Carrying a lower bound's operators from one geometry to the next: 6 electrons in 4 orbitals of thionyl imide

Thionyl imide (HNOS, SMILES N=S=O). Bond lengths in Å: N–S 1.52; S–O 1.44. We keep 6 electrons in 4 localized RHF/def2-SVP orbitals, and freeze the other 26. Filled in the mean field: 1 = sp(S), 2 = π(S–O), 3 = σ(N–S). Empty: 4 = π*(N–S–O).

Let a_p and b_p remove an up and a down electron from orbital p, and E_pq = a_p†a_q + b_p†b_q. Then H = Σ h_pq E_pq + ½ Σ (pq|rs) (E_pq E_rs − δ_qr E_ps) is defined by these rounded integrals, with h_pq = h_qp and (pq|rs) = (qp|rs) = (rs|pq). Any others are set to zero. That can drop small repulsion integrals. With that and the rounding, this H is only a model of the active space. Energies are in millihartree.
h11 = −2699, h22 = −2348, h33 = −3146, h44 = −2169, h13 = −194, h24 = 62
(11|11) = 610, (11|22) = 307, (11|33) = 381, (11|44) = 380, (22|22) = 623, (22|33) = 295, (22|44) = 376, (33|33) = 775, (33|44) = 446, (44|44) = 423
(12|12) = 9, (13|13) = 13, (14|14) = 50, (23|23) = 2, (24|24) = 91, (34|34) = 15
(11|24) = −46, (22|13) = −2, (22|24) = 135, (33|13) = 24, (33|24) = −65, (44|13) = 6, (44|24) = −14
(12|14) = −19, (13|24) = −2, (14|34) = 4, (23|34) = −5

E₀ is the lowest energy of this finite-basis H for 6 electrons with total spin 0. ⟨H⟩ is linear in the moments γ_pq = ⟨E_pq⟩ and Γ(pq|rs) = ⟨E_pq E_rs⟩ − δ_qr γ_ps, the spin-free one- and two-electron reduced density matrices (RDMs). As H is real, we can take the state to be real, with γ_pq = γ_qp and Γ(pq|rs) = Γ(rs|pq) = Γ(qp|sr). Minimizing ⟨H⟩ over all values of the moments that meet a chosen set of necessary conditions is a semidefinite program, and gives a lower bound (the variational 2-RDM method, or bootstrap).

Our operators are the excitations E_pq, the triplet excitations M_pq = √6 b_p†a_q, the singlet pairs S_pq = b_q a_p + b_p a_q, the triplet pairs T_pq = √6 a_q a_p, the hole pairs S† and T†, and c_p = √2 a_p and c†. The square roots only clear fractions. Averaging a state over all directions of its spin leaves γ and Γ unchanged, so we always do so, for trial states too. Then γ and Γ determine the averages of our operators' products. Normal ordering gives
⟨M_pq†M_rs⟩ = 3δ_pr γ_qs − Γ(qp|rs) − 2Γ(qs|rp)
⟨S_pq†S_rs⟩ = Γ(pr|qs) + Γ(ps|qr)
⟨T_pq†T_rs⟩ = Γ(pr|qs) − Γ(ps|qr)
For holes, add 2δ_pq w_rs + 2δ_rs w_pq − δ_ps w_rq − δ_rq w_ps to each Γ(pq|rs), where w = δ − γ.

The N-representability conditions that we impose are:
- Sum rules, two for the number of electrons and one for the total spin: Σ γ_pp = 6, Σ_r Γ(pq|rr) = 5γ_pq and Σ_r Γ(pr|rq) = −γ_pq.
- Box bounds: 0 ≤ γ_pp ≤ 2, 0 ≤ Γ(pp|qq) ≤ 4, and any other γ is within ±1 and Γ within ±2.
- ⟨A†A⟩ ≥ 0 for each single operator A above.
- The square O†O has ⟨O†O⟩ ≥ 0 for every real combination O of the operators in a chosen basis, so that their moment matrix ⟨A†B⟩ is positive semidefinite. It has a block for each type of operator, and the constant 1 counts as type E. Complete blocks give the P (S, T), Q (S†, T†) and G (E, M) conditions. With only two holes, Q alone would already be exact.

This H is small enough to diagonalize, so we do that first. To make a trial state, we take the main kets of the exact lowest state, and optimize and round their amplitudes. This trial state, which we don't normalize, gives an upper bound. In its kets, pq creates the singlet pair a_p†b_q† + a_q†b_p†, and pp creates a_p†b_p†.
ψ = 100|11 22 33⟩ − 10|11 33 44⟩ − 4|22 33 44⟩ − 3|11 24 33⟩
Its energy is U ≈ −10505.368, and its correlation energy, counted from the determinant of its most occupied natural orbitals, is 12.2. The orbitals hold 2.00, 1.98, 2.00 and 0.02 electrons. By the gap we mean U minus the lower bound, and by a gain or loss a rise or fall of the lower bound. We also solve with complete blocks beforehand, and use that bound and E₀ to judge our progress and decide when to stop.

We start with an empty basis. The bound is then −12442.

At each step we look for single operators or small groups that would rule out the current minimizer, and shortlist them, mainly by cheap estimates that use ψ. We try each candidate by solving again, and keep the one that raises the bound most per operator. Those that we show or work through are picked afterwards: the winner, and a sample that favours large gains and violations. Choices are made before rounding, and ties or very near ties are broken arbitrarily. Gains, losses and computed bounds follow from the rounded gaps, so a very small gain or loss shows as zero. Moments, matrix entries, weights and other diagnostics are each rounded from unrounded values, so they can disagree in the last digits, or show as zero when small. Numbers are computed in floating point unless they are called proved. Proved bounds are rounded outwards, and the windows between them come from the printed numbers, as do percentages. By the minimizer we mean the optimal moments, taken near their analytic centre if they aren't unique.

In tables, O combines the new operators, and perhaps some already in the basis, so that its square has a negative average at the minimizer.

Steps 1 to 4, showing only what we keep:
step | gap | add | O | ⟨O†O⟩ | in ψ | gain
1 | 1937 | M22, M24 | M22 − M24 | −12 | <0.1 | 721
2 | 1216 | M42 | M24 − 0.6 M42 | −5.0 | 1.5 | 186
3 | 1030 | M44 | M24 − M44 | −12 | 0.1 | 159
4 | 871 | c1†, c3† | c1† + c3† | −2.0 | <0.01 | 292

The dual solution is a certificate: it writes ⟨H⟩ as the bound plus nonnegative terms, such as weighted squares. A term's slack is its value in ψ, so the slacks add up to the gap and show where the bound, or ψ, falls short. In a tight certificate, an operator's square can therefore have a large weight only if the operator nearly annihilates ψ. A certificate's split into squares isn't unique, so squares that we quote in different places can come from different splits.

Step 5. The gap is 579. We try 22 candidates, and show 10.
Terms with most slack, taking at most one from each block: 50(2 + Γ(14|14)) has 96; 38(2 − Γ(12|14)) has 76.
The off-diagonal moments that lower the minimizer's energy most, relative to ψ, are Γ(24|33) = 2 (−0.11 in ψ; coefficient −130 in ⟨H⟩, counting every term with this moment), Γ(14|14) = −2 (−0.08 in ψ; coefficient 50 in ⟨H⟩), Γ(13|33) = −2 (0.00 in ψ; coefficient 48 in ⟨H⟩) and Γ(12|14) = 2 (0.00 in ψ; coefficient −38 in ⟨H⟩).
add | O | ⟨O†O⟩ | in ψ | gain
E12, E14, E21 | E12 − E14 + E21 | −12 | <0.1 | 150
E12, E14, E41 | E12 − E14 − 0.7 E41 | −8.6 | 0.87 | 211
M11 | M11 + M24 | −3.9 | 0.06 | 28
M13 | M13 + M22 | −12 | <0.1 | 24
M31 | M22 + M31 | −12 | <0.1 | 24
M33 | M24 − M33 | −3.9 | 0.06 | 28
S11, S24, S33 | S24 − 0.7 S11 − 0.7 S33 | −11 | 3.9 | 94
S11†, S24†, S33† | S11† − S24† + S33† | −24 | <0.1 | 122
S11†, S44† | S11† + 0.6 S44† | −3.4 | 1.2 | 97
T12†, T14† | T12† + T14† | −8.0 | 0 | 112
We keep E12, E14 and E41. The new certificate has E41 in the square of E14 − 0.76 E12 + 0.37 E41, with weight 68, and its cross terms with E41 supply all of the coefficient 50 of Γ(14|14) in ⟨H⟩.

Steps 6 to 15, showing only what we keep:
step | gap | add | O | ⟨O†O⟩ | in ψ | gain
6 | 368 | M11 | M11 − M24 | −3.9 | 0.06 | 80
7 | 287.6 | M31 | M11 + M31 | −12 | 0 | 120.0
8 | 167.6 | E34 | E34 + 0.6 E41 | −1.7 | 0.71 | 43.0
9 | 124.6 | E32, E43 | E32 − 0.6 E43 | −1.7 | 0.71 | 58.6
10 | 66.0 | M13 | M13 − M31 | −12 | <0.1 | 28.5
11 | 37.5 | E21 | E12 + E21 | −3.8 | 0.04 | 21.9
12 | 15.59 | E23 | E23 + E32 | −3.9 | 0.02 | 5.23
13 | 10.36 | S11†, S44† | S11† + 0.2 S44† | −0.085 | 0.10 | 6.25
14 | 4.11 | S22† | S22† − 0.9 S11† | −0.14 | 0.016 | 2.80
15 | 1.306 | S24† | S24† − 0.8 S11† + 0.6 S22† | −0.038 | <0.0001 | 0.748

With 21 operators added, the gap is 0.558. We stop here, and accept this gap against the 0.167 that complete blocks would leave. We try removing each operator in turn, and drop c1† and c3†, which add little. The gap is then 0.558.

The sum-of-squares certificate for the conditions that we chose, rounded to rational numbers and verified in exact arithmetic, proves E₀ ≥ −10505.927. These are some of its main squares:
weight | operator | slack
203 | E12 − 0.34 E21 + 0.26 E32 + 0.08 E23 + … | 0.04
198 | S11† + 0.19 S22† − 0.06 S24† + 0.06 S44† | 0.001
134 | S24† + 0.88 S22† + 0.06 S44† | 0.002
75 | M24 − 0.34 M44 + 0.13 M22 − 0.12 M42 + … | 0.01
Since E12 puts an electron into the nearly full sp(S), it nearly annihilates ψ, and its square averages to only 0.0032 there.
To see why S11† and S44† go together, note that S11†|22 33 44⟩ = S44†|11 22 33⟩. These kets have amplitudes −4 and 100 in ψ, so they cancel in S11† + 0.04 S44†. Its square averages to 0 in ψ, against 0.0063 for S11† alone.
Note that S22†|11 33 44⟩ = S44†|11 22 33⟩. These kets have amplitudes −10 and 100 in ψ, so they cancel in S22† + 0.1 S44†. Its square averages to 0 in ψ, against 0.039 for S22† alone.

With the trial state, we have proved −10505.927 ≤ E₀ ≤ −10505.368, a window of 0.559, or 4.6% of ψ's correlation energy. Our earlier diagonalization gave E₀ ≈ −10505.535, so the lower bound is off by 0.392 and the upper by 0.167.

The next geometry: 6 electrons in 4 orbitals of thionyl imide with its N–S bond stretched to 2.05 Å. We number each geometry's orbitals to match the last as well as we can, by their names, integrals and mean-field density, and carry each operator over by those numbers. H now has these integrals:
h11 = −2784, h22 = −2401, h33 = −2459, h44 = −2142, h13 = −178, h24 = 89
(11|11) = 602, (11|22) = 333, (11|33) = 387, (11|44) = 381, (22|22) = 571, (22|33) = 296, (22|44) = 414, (33|33) = 522, (33|44) = 362, (44|44) = 400
(12|12) = 20, (13|13) = 39, (14|14) = 55, (23|23) = 5, (24|24) = 119, (34|34) = 13
(11|13) = −16, (11|24) = −71, (22|13) = −2, (22|24) = 122, (33|13) = 51, (33|24) = −54, (44|13) = 11, (44|24) = 16
(12|14) = −32, (12|23) = 2, (12|34) = −4, (13|24) = −6, (14|23) = −4, (14|34) = 9, (23|34) = −7

As before, we first diagonalize H, solve with complete blocks, and make a trial state:
ψ = 200|11 22 33⟩ − 34|11 33 44⟩ − 8|11 24 33⟩ − 8|22 33 44⟩ − 3|11 22 44⟩
Its energy is U ≈ −9679.761, and its correlation energy, counted from the determinant of its most occupied natural orbitals, is 24. The orbitals hold 2.00, 1.94, 2.00 and 0.06 electrons.

With the same 19 operators, the bound is −9681.789 and the gap is 2.028. This is what removing some of them would lose, for the last H and for this one:
operator | loss before | loss now
E12 | 1.846 | 6.37
E34 | 31.5 | 29.8
E41 | 0.370 | 1.07
E43 | 29.5 | 26.01
M22 | 3.09 | 58.9
M42 | 0.200 | 6.01
S44† | 4.63 | 22.47

If a square averages to −v at the minimizer, forcing it up to zero should raise the bound by about kv²/2, where k is its stiffness. A new operator often gains more than that, since it allows other squares too. One extra solve gives the stiffness of every square: 1/k = gᵀ(∇²Φ)⁻¹g, where g is the gradient of that average with respect to the independent moments, and Φ = −μ Σ log det is the interior-point solver's barrier, summed over the blocks and scalar inequalities, at the central path's point with μ = gap/200. These estimates can be a poor guide, so we leave them out at steps where box bounds account for much of the gap.

Step 1. The gap is 2.028. We try 22 candidates, and show 11.
Terms with most slack: the square of E34 + 0.8 E14 − 0.14 E32 + 0.13 E43 + … with weight 51 has 1.5.
(a) The minimizer has Γ(33|44) = 0.144 (0.124 in ψ) and Γ(11|44) = 0.145 (0.119 in ψ). For A = M34 and B = M14,
⟨A†A⟩ = 3γ44 − 2Γ(33|44) − Γ(34|43) = 0.003
⟨A†B⟩ = −2Γ(13|44) − Γ(14|43) = −0.018, ⟨B†B⟩ = 3γ44 − 2Γ(11|44) − Γ(14|41) = 0.015
So O = A + 0.7B has ⟨O†O⟩ = −0.015, against 0.0059 in ψ.
Adding M14 and M34 would give the enlarged matrix the lowest eigenvalue −0.010, whose eigenvector's square has stiffness 480, which suggests a gain of 0.024. They gain 0.025, though neither helps alone.
(b) The minimizer has Γ(34|34) = −0.17 (−0.03 in ψ; coefficient 13 in ⟨H⟩) and Γ(33|33) = 1.977 (2.000 in ψ). For A = S33†, B = S24† and C = S44†,
⟨A†A⟩ = 4 − 4γ33 + 2Γ(33|33) = 0
⟨A†B⟩ = 2Γ(23|43) = 0.016, ⟨B†B⟩ = 2 − γ22 − γ44 + Γ(22|44) + Γ(24|42) = 0.01
⟨A†C⟩ = 2Γ(34|34) = −0.34, ⟨B†C⟩ = −2γ24 + 2Γ(24|44) = 0.14, ⟨C†C⟩ = 4 − 4γ44 + 2Γ(44|44) = 3.81
So O = A − 0.6B + 0.1C has ⟨O†O⟩ = −0.062, against 0.014 in ψ.
Adding S33† would give eigenvalue −0.056 and stiffness 560, so we expect 0.88. It gains 1.360.
(c) The minimizer has Γ(14|34) = −0.09 (0.00 in ψ; coefficient 18 in ⟨H⟩) and Γ(12|32) = −0.014 (0.000 in ψ; coefficient 4 in ⟨H⟩). For A = S13†, B = S22† and C = S44†,
⟨A†A⟩ = 2 − γ11 − γ33 + Γ(11|33) + Γ(13|31) = 0
⟨A†B⟩ = 2Γ(12|32) = −0.028, ⟨B†B⟩ = 4 − 4γ22 + 2Γ(22|22) = 0.11
⟨A†C⟩ = 2Γ(14|34) = −0.17, ⟨B†C⟩ = 2Γ(24|24) = −0.65, ⟨C†C⟩ = 4 − 4γ44 + 2Γ(44|44) = 3.81
So O = A + 0.9B + 0.2C has ⟨O†O⟩ = −0.11, against 0.009 in ψ.
Adding S13† would give eigenvalue −0.060 and stiffness 400, so we expect 0.72. It gains 0.964.
Gains from other candidates: E13, E24 and E42 → 0.152; M14, M34 and M43 → 0.503; M34 and M43 → 0.425; T12†, T14† and T23† → 0.524; T12† and T23† → 0.357; T12† and T34† → 0.144; T13† and T24† → 0.006; T14†, T23† and T34† → 0.524.
We keep S33†, which puts a singlet pair into σ(N–S). Note that S33†|11 22 44⟩ = S44†|11 22 33⟩. These kets have amplitudes −3 and 200 in ψ, so they cancel in S33† + 0.015 S44†. Its square averages to 0 in ψ, against 0.00087 for S33† alone. The new certificate has S33† in the square of S33† + 0.29 S11† − 0.03 S22† + 0.017 S44† + …, with weight 107, and its cross terms with S33† supply 7.5 of the coefficient 13 of Γ(34|34) in ⟨H⟩.

Step 2. The gap is 0.668. We try 20 candidates, and show 11.
Terms with most slack: the square of E14 + 0.56 E34 − 0.42 E12 − 0.2 E32 + … with weight 93 has 0.43.
(a) The minimizer has Γ(14|34) = −0.07 (0.00 in ψ; coefficient 18 in ⟨H⟩) and Γ(12|32) = −0.008 (0.000 in ψ; coefficient 4 in ⟨H⟩). For A = S13†, B = S22† and C = S44†,
⟨A†A⟩ = 2 − γ11 − γ33 + Γ(11|33) + Γ(13|31) = 0
⟨A†B⟩ = 2Γ(12|32) = −0.016, ⟨B†B⟩ = 4 − 4γ22 + 2Γ(22|22) = 0.11
⟨A†C⟩ = 2Γ(14|34) = −0.15, ⟨B†C⟩ = 2Γ(24|24) = −0.66, ⟨C†C⟩ = 4 − 4γ44 + 2Γ(44|44) = 3.84
So O = A + 0.9B + 0.2C has ⟨O†O⟩ = −0.084, against 0.0085 in ψ.
Adding S13† would give eigenvalue −0.046 and stiffness 530, so we expect 0.56. It gains 0.660.
(b) The minimizer has γ44 = 0.072 (0.063 in ψ) and γ13 = 0.004 (0.000 in ψ; coefficient −356 in ⟨H⟩). For A = T14† and B = T34†,
⟨A†A⟩ = 6 − 3γ11 − 3γ44 + Γ(11|44) − Γ(14|41) = 0
⟨A†B⟩ = −3γ13 + Γ(13|44) − Γ(14|43) = −0.007, ⟨B†B⟩ = 6 − 3γ33 − 3γ44 + Γ(33|44) − Γ(34|43) = 0
So O = A + B has ⟨O†O⟩ = −0.014, against 0 in ψ.
Adding T14† and T34† would give eigenvalue −0.0074 and stiffness 2600, so we expect 0.071. They gain 0.109.
(c) The minimizer has γ44 = 0.072 (0.063 in ψ) and γ13 = 0.004 (0.000 in ψ; coefficient −356 in ⟨H⟩). For A = T34†, B = T12† and C = T14†,
⟨A†A⟩ = 6 − 3γ33 − 3γ44 + Γ(33|44) − Γ(34|43) = 0
⟨A†B⟩ = Γ(13|24) − Γ(14|23) = 0.010, ⟨B†B⟩ = 6 − 3γ11 − 3γ22 + Γ(11|22) − Γ(12|21) = 0
⟨A†C⟩ = −3γ13 + Γ(13|44) − Γ(14|43) = −0.007, ⟨B†C⟩ = −3γ24 + Γ(11|24) − Γ(12|41) = 0.005, ⟨C†C⟩ = 6 − 3γ11 − 3γ44 + Γ(11|44) − Γ(14|41) = 0
So O = A − 0.9B + 0.8C has ⟨O†O⟩ = −0.036, against 0 in ψ.
Adding T12†, T14† and T34† would give eigenvalue −0.015 and stiffness 1600, so we expect 0.18. They gain 0.300.
Gains from other candidates: E24, E31 and E42 → 0.006; M12, M14 and M32 → 0.115; M12 and M34 → 0.005; M14 and M32 → 0.005; M14, M34 and M41 → 0.107; T12† and T23† → 0.109; T12† and T34† → 0.069; T14† and T23† → 0.046.
We keep S13†, which puts a singlet pair into sp(S) and σ(N–S). Since S13† puts an electron into the nearly full σ(N–S), it nearly annihilates ψ, and its square averages to about 0 there. The new certificate has S13† in the square of S13† + 0.23 S33† + 0.11 S11† + 0.04 S22† + …, with weight 229, and its cross terms with S13† supply −313 of the coefficient −356 of γ13 in ⟨H⟩.

With 2 operators added, the gap is 0.008. We stop here, and accept this gap against the 0.006 that complete blocks would leave. We try removing each operator in turn, and drop M22, which adds little. The gap is then 0.008.

The sum-of-squares certificate for the conditions that we chose, rounded to rational numbers and verified in exact arithmetic, proves E₀ ≥ −9679.770. These are some of its main squares:
weight | operator | slack
196 | S24† + 0.41 S22† − 0.09 S11† + 0.03 S44† + … | 0.001
169 | E14 + 0.16 E34 − 0.08 E12 + 0.05 E32 + … | 0.001
160 | S11† + 0.14 S22† + 0.06 S44† + 0.05 S33† | 0.001
97 | M24 + 0.21 M11 − 0.19 M44 − 0.18 M42 + … | 0.002
Note that S11†|22 33 44⟩ = S44†|11 22 33⟩. These kets have amplitudes −8 and 200 in ψ, so they cancel in S11† + 0.04 S44†. Its square averages to 0 in ψ, against 0.0062 for S11† alone.

With the trial state, we have proved −9679.770 ≤ E₀ ≤ −9679.761, a window of 0.009, or 0.038% of ψ's correlation energy. Our earlier diagonalization gave E₀ ≈ −9679.767, so the lower bound is off by 0.003 and the upper by 0.006.

The next geometry: one S–O π bond and two lone pairs of thionyl imide with its N–S bond stretched to 2.45 Å. The orbitals are now 1 = s(S), 2 = πz(S–O), 3 = p(S), 4 = πz*(S–O). H now has these integrals:
h11 = −2902, h22 = −2448, h33 = −2429, h44 = −2263, h13 = 19, h24 = −151
(11|11) = 562, (11|22) = 343, (11|33) = 471, (11|44) = 408, (22|22) = 535, (22|33) = 340, (22|44) = 470, (33|33) = 464, (33|44) = 372, (44|44) = 461
(12|12) = 27, (13|13) = 100, (14|14) = 67, (23|23) = 10, (24|24) = 150, (34|34) = 17
(11|13) = −5, (11|24) = 92, (22|13) = −6, (22|24) = −105, (33|13) = −4, (33|24) = 63, (44|13) = −6, (44|24) = −39
(12|14) = 42, (12|23) = −2, (12|34) = −2, (13|24) = −2, (14|23) = −2, (14|34) = −3, (23|34) = 12

As before, we first diagonalize H, solve with complete blocks, and make a trial state:
ψ = 200|11 22 33⟩ − 48|11 33 44⟩ − 9|22 33 44⟩ + 6|11 24 33⟩ − 4|11 22 44⟩
Its energy is U ≈ −9694.705, and its correlation energy, counted from the determinant of its most occupied natural orbitals, is 40. The orbitals hold 2.00, 1.89, 2.00 and 0.11 electrons.

With the same 20 operators, the bound is −9694.725 and the gap is 0.020. This is what removing some of them would lose, for the last H and for this one:
operator | loss before | loss now
E12 | 5.49 | 1.729
E23 | 0.004 | 0.001
E34 | 4.22 | 0.906
E43 | 0.002 | 0.001
M31 | 5.25 | 1.406
M44 | 52.1 | 28.63
S13† | 34.6 | 0.077
S24† | 315 | 322
S33† | 29.43 | 4.09

We add nothing here, and accept this gap against the 0.020 that complete blocks would leave. We try removing each operator in turn, and drop E21, which adds little. The gap is then 0.020.

The sum-of-squares certificate for the conditions that we chose, rounded to rational numbers and verified in exact arithmetic, proves E₀ ≥ −9694.726. These are some of its main squares:
weight | operator | slack
243 | S11† + 0.1 S33† + 0.09 S24† + 0.06 S44† + … | <0.0001
195 | S24† − 0.4 S22† − 0.07 S44† + … | 0.0002
124 | M11 − 0.3 M24 + 0.16 M44 − 0.07 M13 + … | 0.006
72 | M24 + 0.5 M44 − 0.26 M42 + 0.03 M31 + … | 0.003
Note that S11†|22 33 44⟩ = S44†|11 22 33⟩. These kets have amplitudes −9 and 200 in ψ, so they cancel in S11† + 0.045 S44†. Its square averages to 0 in ψ, against 0.0076 for S11† alone.

With the trial state, we have proved −9694.726 ≤ E₀ ≤ −9694.705, a window of 0.021, or 0.053% of ψ's correlation energy. Our earlier diagonalization gave E₀ ≈ −9694.725, so the lower bound is off by 0.001 and the upper by 0.020.

Here is a summary, with the gap that each H has if we give it the final basis, or complete blocks:
N–S in Å | gap at first | added | dropped | kept | gap then | with the final basis | with complete blocks
1.52 | 1937 | 21 | 2 | 19 | 0.558 | 0.167 | 0.167
2.05 | 2.028 | 2 | 1 | 20 | 0.008 | 0.011 | 0.006
2.45 | 0.020 | 0 | 1 | 19 | 0.020 | 0.020 | 0.020